The best order of 8 unequal ions in a linear harmonic trap

8 classical particles move on the x axis: 3 of kind A (charge q = 2, trap energy 0.5x²), 3 of kind B (charge q = 3, trap energy 0.5x²) and 2 of kind C (charge q = 6, trap energy 0.5x²). A pair at distance r adds qq′/r. Find the order in the ground state, and enclose its energy E₀.

Bounds, including the cost of other orders, are rounded outwards (lower ones down, upper ones up), and the closest rival's energy down and its slack up. Percentages come from the printed bounds.

Clusters first. Write each trap energy as kx²/2. The k total 8, so Lagrange's identity bounds the trap energy below by Σ_pairs kk′r²/16, and each pair can be minimized alone.
pair | number | energy | best r | minimum
AA | 3 | (1/16)r² + 4/r | 3.175 | 1.8899
AB | 9 | (1/16)r² + 6/r | 3.634 | 2.4764
AC | 6 | (1/16)r² + 12/r | 4.579 | 3.9311
BB | 3 | (1/16)r² + 9/r | 4.16 | 3.2451
BC | 6 | (1/16)r² + 18/r | 5.241 | 5.1512
CC | 1 | (1/16)r² + 36/r | 6.604 | 8.1770
So E₀ ≥ 100.36. The sum of a triple's three such pair energies has the minimum (certified as below) AAA 6.326 (×1), AAB 7.503 (×9), AAC 10.417 (×6), BAB 8.833 (×9), BAC 12.141 (×18), CAC 16.467 (×3), BBB 10.862 (×1), BBC 14.685 (×6), CBC 19.470 (×3). Each pair lies in 6 triples, and dividing the total by 6 gives E₀ ≥ 106.86. The 70 clusters of 4, divided by 15, give 112.56. The 56 clusters of 5, divided by 20, give 117.39.

In a fixed order each pair energy is convex in x′ − x, so it lies above its tangent at trial positions, a constant force qq′/r². The particles then decouple. With G the net force on one from the others, minimizing kx²/2 − Gx gives E ≥ E_trial − Σ (kx − G)²/(2k) for that whole order. Take CBAAABBC at −5.47, −2.97, −1.64, −0.61, 0.4, 1.6, 3.1, 5.58. For each later particle, a row gives the distance, the pair energy and the force on that particle.
C₁ | 2.5, 7.2, 2.88 | 3.83, 3.13316, 0.818 | 4.86, 2.46914, 0.508 | 5.87, 2.04429, 0.348 | 7.07, 2.54597, 0.36 | 8.57, 2.10035, 0.245 | 11.05, 3.25792, 0.295
B₂ | 1.33, 4.51128, 3.392 | 2.36, 2.54237, 1.077 | 3.37, 1.78042, 0.528 | 4.57, 1.96937, 0.431 | 6.07, 1.4827, 0.244 | 8.55, 2.10526, 0.246
A₃ | 1.03, 3.8835, 3.77 | 2.04, 1.96078, 0.961 | 3.24, 1.85185, 0.572 | 4.74, 1.26582, 0.267 | 7.22, 1.66205, 0.23
A₄ | 1.01, 3.9604, 3.921 | 2.21, 2.71493, 1.228 | 3.71, 1.61725, 0.436 | 6.19, 1.93861, 0.313
A₅ | 1.2, 5, 4.167 | 2.7, 2.22222, 0.823 | 5.18, 2.3166, 0.447
B₆ | 1.5, 6, 4 | 3.98, 4.52261, 1.136
B₇ | 2.48, 7.25806, 2.927
particle | G | kx | slack
C₁ | −5.454 | −5.47 | 0.00013
B₂ | −3.038 | −2.97 | 0.0023
A₃ | −1.59 | −1.64 | 0.0013
A₄ | −0.543 | −0.61 | 0.0022
A₅ | 0.321 | 0.4 | 0.0031
B₆ | 1.622 | 1.6 | 0.00024
B₇ | 3.088 | 3.1 | 7.2×10⁻⁵
C₈ | 5.594 | 5.58 | 9.8×10⁻⁵
The rows' pair energies sum to 22.75083 + 14.3914 + 10.624 + 10.23119 + 9.53882 + 10.52261 + 7.25806, and the trap adds 42.63495. The minimum for CBAAABBC is therefore in [127.9424, 127.9519].

trial for CBAAABBC | lower | upper | gap/E₀
equal spacing 1.6 from −5.6, matched to the equilibrium | 56 | 138 | 64%
equilibrium rounded to 0.1 | 127.68 | 127.97 | 0.23%
equilibrium rounded to 0.01 | 127.9424 | 127.9519 | 0.0074%
equilibrium rounded to 0.001 | 127.951341 | 127.951363 | 1.7×10⁻⁵%
Measured from the final upper bound, the cluster bounds leave 22%, 16%, 12% and 8.3%.

The closest rival, CBAABABC, taken at −5.5, −3.01, −1.67, −0.64, 0.52, 1.71, 3.05, 5.53, has the unbalanced forces 0.001, 0.02, −0.043, 0.047, 0.049, −0.062, −0.028, 0.026, so it can't go below its energy less its slack, 128.329 − 0.007 = 128.322. Certifying all 280 orders (up to reflection) at their equilibria, in interval arithmetic, took 0.6 s. The table has the lowest 14 and the highest two.
rank | order | spacings | E, at least
1 | CBAAABBC | 2.49, 1.34, 1.03, 1.00, 1.20, 1.50, 2.48 | 127.951361
2 | CBAABABC | 2.49, 1.34, 1.03, 1.16, 1.18, 1.34, 2.49 | 128.329
3 | CABAABBC | 2.33, 1.27, 1.20, 1.01, 1.20, 1.50, 2.48 | 128.910
4 | CABABABC | 2.33, 1.27, 1.21, 1.16, 1.18, 1.34, 2.48 | 129.30
5 | CABBAABC | 2.32, 1.27, 1.36, 1.16, 1.03, 1.34, 2.49 | 129.34
6 | CAABABBC | 2.33, 1.13, 1.17, 1.17, 1.21, 1.50, 2.48 | 129.40
7 | CAAABBBC | 2.33, 1.12, 1.02, 1.15, 1.37, 1.49, 2.47 | 129.51
8 | CAABBABC | 2.33, 1.12, 1.17, 1.33, 1.18, 1.34, 2.48 | 129.83
9 | CABABBAC | 2.33, 1.27, 1.20, 1.17, 1.36, 1.27, 2.32 | 130.33
10 | CAABBBAC | 2.32, 1.12, 1.17, 1.33, 1.36, 1.27, 2.32 | 130.87
11 | BCAAABBC | 2.07, 1.80, 1.04, 1.01, 1.20, 1.50, 2.48 | 133.28
12 | BCBAAABC | 2.06, 1.98, 1.21, 1.00, 1.03, 1.34, 2.49 | 133.43
13 | BCAABABC | 2.07, 1.80, 1.05, 1.16, 1.18, 1.34, 2.48 | 133.69
14 | BCABAABC | 2.06, 1.80, 1.20, 1.16, 1.03, 1.33, 2.49 | 133.74
279 | AABBCCBA | 1.20, 1.16, 1.31, 1.68, 2.19, 1.73, 1.30 | 156.48
280 | AABCCBBA | 1.19, 1.16, 1.66, 2.15, 1.68, 1.39, 1.31 | 157.78
The first equilibrium's energy is at most 127.951362. So 127.951361 ≤ E₀ ≤ 127.951362, and the ground state is CBAAABBC. Any inequivalent order costs at least 0.37 more, about 0.29% of E₀.